H beside a point charge of −0.25 at a separation of 4, lowest π state: a short moment bootstrap, with its complete proof

An electron moves around two fixed point charges on the z axis: A, of charge 1, at z = −2, and B, of charge −0.25, at z = 2. Its distances are a from A and b from B. E is the lowest level with angular momentum 1 about the z axis. In atomic units, without the constant Coulomb energy between A and B,
  H = −∇²/2 + V, with V = 1/(4b) − 1/a.
A large variational calculation gives a computed E, which guides the searches but is not used in the proofs. The task is to bound E from both sides without a basis set, by a proof that can be checked by hand.

Use the prolate spheroidal coordinates λ = (a + b)/4 and μ = (a − b)/4, and let p = λ² − μ², so that λ ≥ 1, −1 ≤ μ ≤ 1 and V = 5μ/(8p) − 3λ/(8p). The lowest state is unique and has no nodes beyond those that its symmetry forces, so it is χ times a function of λ and μ, where χ = x + iy. As ∇²χ = 0, ∇²(χf) = χΔf, where Δf = ∇²f + 2∇χ·∇f/χ. Then
  |∇λ|² = (λ² − 1)/(4p), |∇μ|² = (1 − μ²)/(4p), ∇λ·∇μ = 0, Δλ = λ/p, Δμ = −μ/p.

Let ψ be the lowest state, ⟨X⟩ the mean of X with weight |ψ|², and g = ∇ ln(ψ/χ). For any function f, ⟨f(H − E)⟩ = 0, which after integrating by parts reads
  ⟨f|g|²/2 + f(V − E) − Δf/4⟩ = 0.
For any vector field Y, integrating by parts gives
  ⟨Y·g + div Y/2⟩ = 0,
where div includes the weight |χ|², so that div(h∇v) = ∇h·∇v + hΔv. Here Y and ∇f must stay bounded near the charges, have no jumps, and grow at most like a power, so that no boundary term is left. The bootstrap keeps a few of these identities, forgets that they come from a wave function, and allows any probability distribution of the configuration and of g that satisfies them. The bound is the lowest energy of any allowed distribution. An identity that this distribution already satisfies can't improve it alone. One that it violates may not either, if other distributions tie with it. To prove a bound, add the identities with multipliers, so that f and Y become sums. Completing the square in g gives
  ⟨f(V − E) − Δf/4 + div Y/2 − |Y|²/(2f)⟩ ≤ 0, provided that f ≥ 0.
So if the function in these brackets is nowhere negative with E₀ in place of E, then (E − E₀)⟨f⟩ ≥ 0, and E ≥ E₀. “Proved” means that this was verified rigorously for all configurations by Bernstein subdivision. Proved bounds are rounded outwards, the window comes from the printed bounds, and its percentage is rounded up. Limits are for ε → 0⁺, and a vanishing probability can still add to a mean that is large there. The distributions are rounded, so they meet even the kept identities only to within about 3% of their terms.

Each round scans a list of 18 simple identities for single additions, taking each f with its matching Y. It also looks for groups, by adding all the identities up to some degree and, if they gain, dropping the least useful in turn. It sets aside additions that gain too little, are numerically doubtful, or would bring more than 6 new identities or 10 in all. Of the rest it keeps the one with the largest estimate of ln(old gap/new gap)/(n + 1), even if another has a better bound. Here n is the number of identities added, and the gap is to the computed E. Any other additions shown are picked afterwards, and only if their bounds are worse and don't nearly tie. The tests on the distributions also come afterwards, and play no part in the choice.

Start with (1) and (2):
  (1) f = 1: ⟨|g|²⟩/2 + 5⟨μ/p⟩/8 − 3⟨λ/p⟩/8 − E = 0.
  (2) Y = ∇λ: ⟨∇λ·g⟩ + ⟨λ/p⟩/2 = 0.
With f = 1 and Y = 2∇λ, E ≥ −0.5 is proved.
The allowed distribution with the lowest energy is about this one (computed), which no wave function has:
  probability 1 at λ = 1/ε + 1, μ = 0 (far away, in the midplane), with g = −2∇λ
  probability 2ε at λ = 1, μ = ε − 1 (at A), with g = −2∇λ

Round 1. Some of the candidate identities, tested on this distribution with E = −0.5:
  (3) Y = μ∇μ: ⟨μ∇μ·g⟩ + ⟨1/p⟩/8 − 5⟨μ²/p⟩/8 = 0.
    Here the left side is 0 + 0.125 − 0.625 ≈ −0.500.
  (4) Y = ∇μ: ⟨∇μ·g⟩ − ⟨μ/p⟩/2 = 0.
    Here the left side is 0 + 0.500 ≈ 0.500.
  (5) f = λ: ⟨λ|g|²⟩/2 − ⟨λ/p⟩/4 − 3⟨λ²/p⟩/8 + 5⟨λμ/p⟩/8 − E⟨λ⟩ = 0.
    Here the left side tends to +∞.
  (6) Y = λ∇λ: ⟨λ∇λ·g⟩ + 5⟨λ²/p⟩/8 − ⟨1/p⟩/8 = 0.
    Here the left side tends to −∞.
Adding identities to those kept so far would give (computed):
  (3): E ≥ −0.161
  (5) and (6): E ≥ −0.285
  (4) and (5): E ≥ −0.086
Keep (4) and (5). Leaving one of them out would give, for example (computed):
  (4) alone: E ≥ −0.101
  (5) alone: E ≥ −0.286
With none left out, the optimum is near f = 1 + 0.0282λ and Y = 0.966∇λ + 1.19∇μ.
The search goes on, and adds identities in two more rounds. A short proof is then sought for each round in turn, from the last back, and this is the latest round that gives one. The best bound proved along the way, by Bernstein subdivision, is E ≥ −0.08416, with f = 1 + 0.183λ − 0.123μ − 0.03μ² and Y = (1.0372 + 0.13λ − 0.08μ)∇λ + (1.167 + 0.2λ)∇μ.

No short proof is found for E₀ = −0.087, so settle for E₀ = −0.088. Try larger and larger scales for the multipliers, rounding them to whole numbers one at a time and optimizing the rest again. The shortest proof found has f = 45 + λ and Y = 43∇λ + 53∇μ. Then
  Δf = λ/p
  div Y = (43λ − 53μ)/p
  |Y|² = 1849(λ² − 1)/(4p) + 2809(1 − μ²)/(4p)
  U = f(V − E₀) − Δf/4 + div Y/2 = 0.001(125(35λ + 13μ − 3λ² + 5λμ) + 88p(45 + λ))/p
No term of f is negative, so it remains to show that 2fU ≥ |Y|². Multiply by D = 500(λ² − μ²), which is positive:
  2DU = 4375λ + 1625μ + 3585λ² + 625λμ − 3960μ² + 88λ³ − 88λμ²
  D|Y|² = 120000 + 231125λ² − 351125μ²
  N = D(2fU − |Y|²) = −120000 + 196875λ + 73125μ − 65425λ² + 29750λμ + 172925μ² + 7545λ³ + 625λ²μ − 7920λμ² + 88λ⁴ − 88λ²μ²
N/(Df²) is lowest near λ = 4, μ = −0.71, so try simple squares, including some that are small there, along with factors that can't be negative in any configuration, and choose among them by linear programming:
  N = 50(156 + λ)(4 − λ)²(λ − 1) + 25(238 + 5λ)(λ + 5μ)²/2 + 11115(1 + 2μ)² + 9555(1 + 3μ)²/2 + 5(1 − μ²)(4437 + 280λ + 40λ²)(λ − 1)/2 + 165λ/2 + 65λ³/2 + 910λμ² + 38λ⁴ + 512λ²μ² + 100λ³μ²
In the final forms, every term is a product of squares and of factors that are nonnegative in the allowed ranges, so N ≥ 0 everywhere, and E ≥ −0.088.

For an upper bound, try ψ = χP exp(−S), with S = αλ and P a polynomial. With the parameters optimized (computed), a constant polynomial gives −0.06350.
For one more term in it, 10 candidates are tried. The best, and a few of those that do clearly worse, would give:
  μ²: −0.06352
  λμ²: −0.06351
  μ: −0.08041
Keep μ.
The other nine are tried for the next term, and are listed in the same way:
  μ²: −0.08281
  λμ²: −0.08231
  λ²μ²: −0.08139
  λ: −0.08041
  λ²: −0.08041
Keep μ².

Take S = 6λ/7 and P = 3 − 4μ + 2μ². By the variational principle E ≤ ⟨WP² + |∇P|²/2⟩/⟨P²⟩, where ⟨X⟩ is now the mean of X with weight |χ|² exp(−2S). Here
  W = V + ΔS/2 − |∇S|²/2 = (36 + 21λ + 245μ − 36λ²)/(392p)
  P² = 9 − 24μ + 28μ² − 16μ³ + 4μ⁴
  |∇P|²/2 = 2(1 − 2μ + 2μ³ − μ⁴)/p
The volume element times |χ|² is proportional to (1 − μ²)(λ² − 1)(λ² − μ²), with μ from −1 to 1 and λ from 1 to ∞. Every integrand is then a polynomial times exp(−kλ), and the integrals Aₙ of λⁿ exp(−kλ) obey Aₙ = A₀ + nAₙ₋₁/k.
With the exact means, ⟨P²⟩ ≈ 14.722 and ⟨WP² + |∇P|²/2⟩ ≈ −1.2188, which proves E ≤ −0.08278.

Together, −0.088 ≤ E ≤ −0.08278, a window of 0.00522. The continuum for this symmetry starts at 0, so the state is bound, and the window is at most 6.4% of its binding energy.